How a Zeeman field on Si polarizes the rest of SiH₂F⁻

SiH₂F⁻ has the mirror plane yz, with z pointing from Si to F and the SiH₂ bisector tilted by ω from −z towards +y. It has Si–H = 1.58 Å, Si–F = 1.72 Å, ∠HSiH = 90° and ω = 78°. Ĥ is the Coulomb Hamiltonian of 14 electrons (12 more are frozen) in 10 orbitals: 6a′² 7a′² 8a′² 2a″² 9a′² 3a″² 10a′² of Hartree–Fock (RHF) in aug-cc-pVDZ, and the 3 virtual combinations closest to the STO-3G space. Its rounded integrals define a finite-basis problem, not the continuum one. Energies are in Eh, with totals counted from E(RHF) = −389.571 Eh. The Fock levels are 6a′ −1.330 (93% on F), 7a′ −0.509 (57% on F), 8a′ −0.417 (91% on F), 2a″ −0.415 (93% on F), 9a′ −0.358, 3a″ −0.213 (69% on H), 10a′ −0.080 (81% on Si), 11a′ 0.585 (84% on Si), 4a″ 0.612 (68% on Si) and 12a′ 0.722 (60% on Si). Percentages are uncertified weights of orbitals on sets of like atoms and, below, of vectors in excitations i → a of the RHF determinant (only the largest are listed).

ψ is the lowest of 2528 ¹A′ states (in Cs), with energy E₀. Let O_b be the valence spin S_z on atom b, in Löwdin-orthogonalized projections of the valence STO-3G functions. Adding −εO_a to Ĥ, where a is Si, changes ⟨O_b⟩ by εR_b to first order. Bound R_b, first when b is one of the H atoms, 1 bond away. Bounds are rounded outwards. Widths are taken from the printed bounds; other table entries, intermediate steps and diagnostics use unrounded values.

As an exception, the self-response's ratio to the uncoupled one comes from the printed numbers. Its range is rounded outwards.

R_b = 2⟨f|K⁻¹|g⟩, where K = Ĥ − E₀, and f and g are O_aψ and O_bψ, both triplets. An untimed diagonalization, then verified, supplies ψ and the gap in K ⪰ Δ for each symmetry in which f has a part:
symmetry | states | lowest state | Δ | f consists of | ‖f‖ | ‖g‖ | ⟨f, g⟩
³A′ | 3444 | 95% 10a′ → 11a′ | 0.326 | 31% 3a″ → 4a″ and 14% 7a′ → 12a′ | 0.5947 | 0.2586 | −0.1308

For any x and y, with residuals r = f − Kx and s = g − Ky, J = ⟨f, y⟩ + ⟨x, s⟩ is off by ⟨r|K⁻¹|s⟩. As ‖2K⁻¹ − 1/Δ‖ ≤ 1/Δ, R_b lies in 2J + (⟨r, s⟩ ± ‖r‖‖s‖)/Δ (Barnsley–Robinson). With x = y = 0 this is (−0.1308 ± 0.5947×0.2586)/0.326 ≈ [−0.88, 0.08]. Taking x = f/ω, with f's mean excitation energy ω = 0.561, and y likewise, gives −0.5573 + (−0.007339 ± 0.2806×0.06284)/0.326 ≈ [−0.64, −0.52]. Later rows make J stationary in larger spaces: the span of O_cψ over all atoms c, or excitations of the determinant. Widths are relative to the uncertified R_b = −0.581.
x and y | dimension | ms | 2J | centre shift | ± | R_b | relative width | R_a
x = y = 0 | 0 | 39 | 0 | −0.401 | 0.472 | [−0.88, 0.08] | 165% | [0.00, 2.17]
x ∝ f, y ∝ g | 1 | 67 | −0.557 | −0.023 | 0.054 | [−0.64, −0.52] | 21% | [1.26, 1.75]
span of all O_cψ | 2 | 64 | −0.5586 | −0.0235 | 0.0368 | [−0.619, −0.545] | 13% | [1.33, 1.57]
singles | 12 | 220 | −0.537 | −0.118 | 0.134 | [−0.79, −0.52] | 46% | [1.31, 1.90]
up to doubles | 145 | 220 | −0.541 | −0.115 | 0.125 | [−0.79, −0.52] | 46% | [1.32, 1.87]
up to triples | 805 | 150 | −0.58027 | −0.00331 | 0.00366 | [−0.5873, −0.5799] | 1.3% | [1.419, 1.435]
up to quadruples | 2086 | 580 | −0.58065 | −0.00133 | 0.00145 | [−0.5835, −0.5805] | 0.52% | [1.4203, 1.4268]
up to quintuples | 3154 | 1000 | −0.5809039 | −0.0000079 | 0.000008 | [−0.580920, −0.580903] | 0.0029% | [1.420991, 1.421023]

The 2 vectors made from the correlated ψ give an interval 3.6 times narrower than the 145 excitations of the determinant.

For all atoms, beside the uncertified sum over uncoupled RHF orbitals:
b | bonds from Si | ⟨f, g⟩ | uncoupled | x ∝ f, y ∝ g | span of all O_cψ | up to quintuples | first of all the trial spaces to fix the sign
Si | 0 | 0.3536 | 0.595 | [1.26, 1.75] | [1.33, 1.57] | [1.420991, 1.421023] | x ∝ f, y ∝ g
F | 1 | −0.0921 | −0.126 | [−0.45, −0.18] | [−0.38, −0.19] | [−0.259186, −0.259181] | x ∝ f, y ∝ g
H (×2) | 1 | −0.1308 | −0.234 | [−0.64, −0.52] | [−0.619, −0.545] | [−0.580920, −0.580903] | x ∝ f, y ∝ g

The signs provably alternate with the number of bonds. By the best bounds on R_a, the self-response is 2.38 to 2.39 times the uncoupled one.